Smearing bounds for an electron gas in three bands

Point charges Z fill space on a rigid background of charge density −3/(4πr_s³), with Coulomb forces, in Hartree units. We bound the ground-state energy per particle, ε, at r_s = 0.4, 3, 30 and 60.

Species | Fixed share | Z | Principal masses | Statistics
A | 0.6 | 1 | 1 | Fermi, twelve flavours
B | 0.1 | 1 | 2 | Fermi, eight flavours
C | 0.3 | 1 | 3, 3, 15 | Fermi, two flavours

Bounds are rounded outwards (lower ones down, upper ones up), and each species' trial energy is rounded up. Gaps come from the printed numbers.

Following Lieb and Narnhofer, smear each charge over a radius R, with a share Q(y) of it within yR. By Newton's theorem that lowers the repulsion, and with the self-energies Z²α/R added the electrostatic energy is positive. Here α = (1 + ∫₀¹Q²/y² dy)/2. The background costs ZβR²/(2r_s³) more, with β = ∫₀¹y² dQ. The best R = r_s∛(Zα/β) bounds the potential energy by −cZ^(5/3)/r_s, where c = (3/2)∛(α²β).

(a) The density ∝ y(1 + y)(1 − y) has Q = 3y⁴ − 2y⁶, so Q²/y² = 9y⁶ − 12y⁸ + 4y¹⁰. Then 2α = 1 + 9/7 − 4/3 + 4/11 = 304/231, and β = 2 − 3/2 = 1/2. So ∛(α/β) = 1.096 and c ≤ 0.9007.

(b) The density ∝ y(1 + 4y²)(1 − y) has Q = (105/61)y⁴ − (84/61)y⁵ + (280/61)y⁶ − (240/61)y⁷, so Q²/y² = (11025/3721)y⁶ − (17640/3721)y⁷ + (65856/3721)y⁸ − (97440/3721)y⁹ + (118720/3721)y¹⁰ − (134400/3721)y¹¹ + (57600/3721)y¹². Then 2α = 1 + 1575/3721 − 2205/3721 + 21952/11163 − 9744/3721 + 118720/40931 − 11200/3721 + 57600/48373 = 2011079/1596309, and β = 70/61 − 60/61 + 210/61 − 560/183 = 100/183. So ∛(α/β) = 1.049 and c ≤ 0.9012.

(c) The density ∝ y³(1 + 3y²)(1 − y²)² has Q = 4y⁶ + 3y⁸ − 12y¹⁰ + 6y¹², so Q²/y² = 16y¹⁰ + 24y¹² − 87y¹⁴ − 24y¹⁶ + 180y¹⁸ − 144y²⁰ + 36y²². Then 2α = 1 + 16/11 + 24/13 − 29/5 − 24/17 + 180/19 − 48/7 + 36/23 = 47247104/37182145, and β = 3 + 12/5 − 10 + 36/7 = 19/35. So ∛(α/β) = 1.054 and c ≤ 0.9044.

The uniform ball has α = β = 3/5 and c = 9/10, the best of these. Ideal Fermi seas, with the masses' geometric mean, bound the kinetic energy by (0.6 × 0.23805 + 0.1 × 0.047236 + 0.3 × 0.096526)/r_s² = 0.17651/r_s². From above, fermions take the best of a Fermi sea, a polarized one and a polarized determinant of Gaussians on a bcc lattice. The species are either mixed but independent, or apart in neutral domains, and the table has each one's energy per particle.

r_s | 0.4 | 3 | 30 | 60
ε ≥, (a) | −1.149 | −0.2807 | −0.02983 | −0.01497
ε ≥, (b) | −1.150 | −0.2808 | −0.02985 | −0.01498
ε ≥, (c) | −1.158 | −0.2819 | −0.02996 | −0.01503
ε ≥, uniform balls | −1.147 | −0.2804 | −0.02981 | −0.01496
A mixed | 0.957 (sea) | −0.0444 (sea) | −0.01810 (crystal) | −0.01009 (crystal)
B mixed | −0.039 (sea) | −0.0743 (crystal) | −0.01182 (crystal) | −0.00620 (crystal)
C mixed | −0.122 (sea) | −0.1219 (crystal) | −0.01751 (crystal) | −0.00912 (crystal)
ε ≤, mixed | 0.534 | −0.0706 | −0.01729 | −0.00941
A apart | 1.462 (sea) | −0.0468 (sea) | −0.02074 (crystal) | −0.01170 (crystal)
B apart | 0.649 (sea) | −0.0949 (polarized) | −0.02340 (crystal) | −0.01264 (crystal)
C apart | 0.262 (sea) | −0.1567 (crystal) | −0.02534 (crystal) | −0.01333 (crystal)
ε ≤, apart | 1.021 | −0.0845 | −0.02238 | −0.01228
best gap/(0.9/r_s) | 75% | 65% | 25% | 18%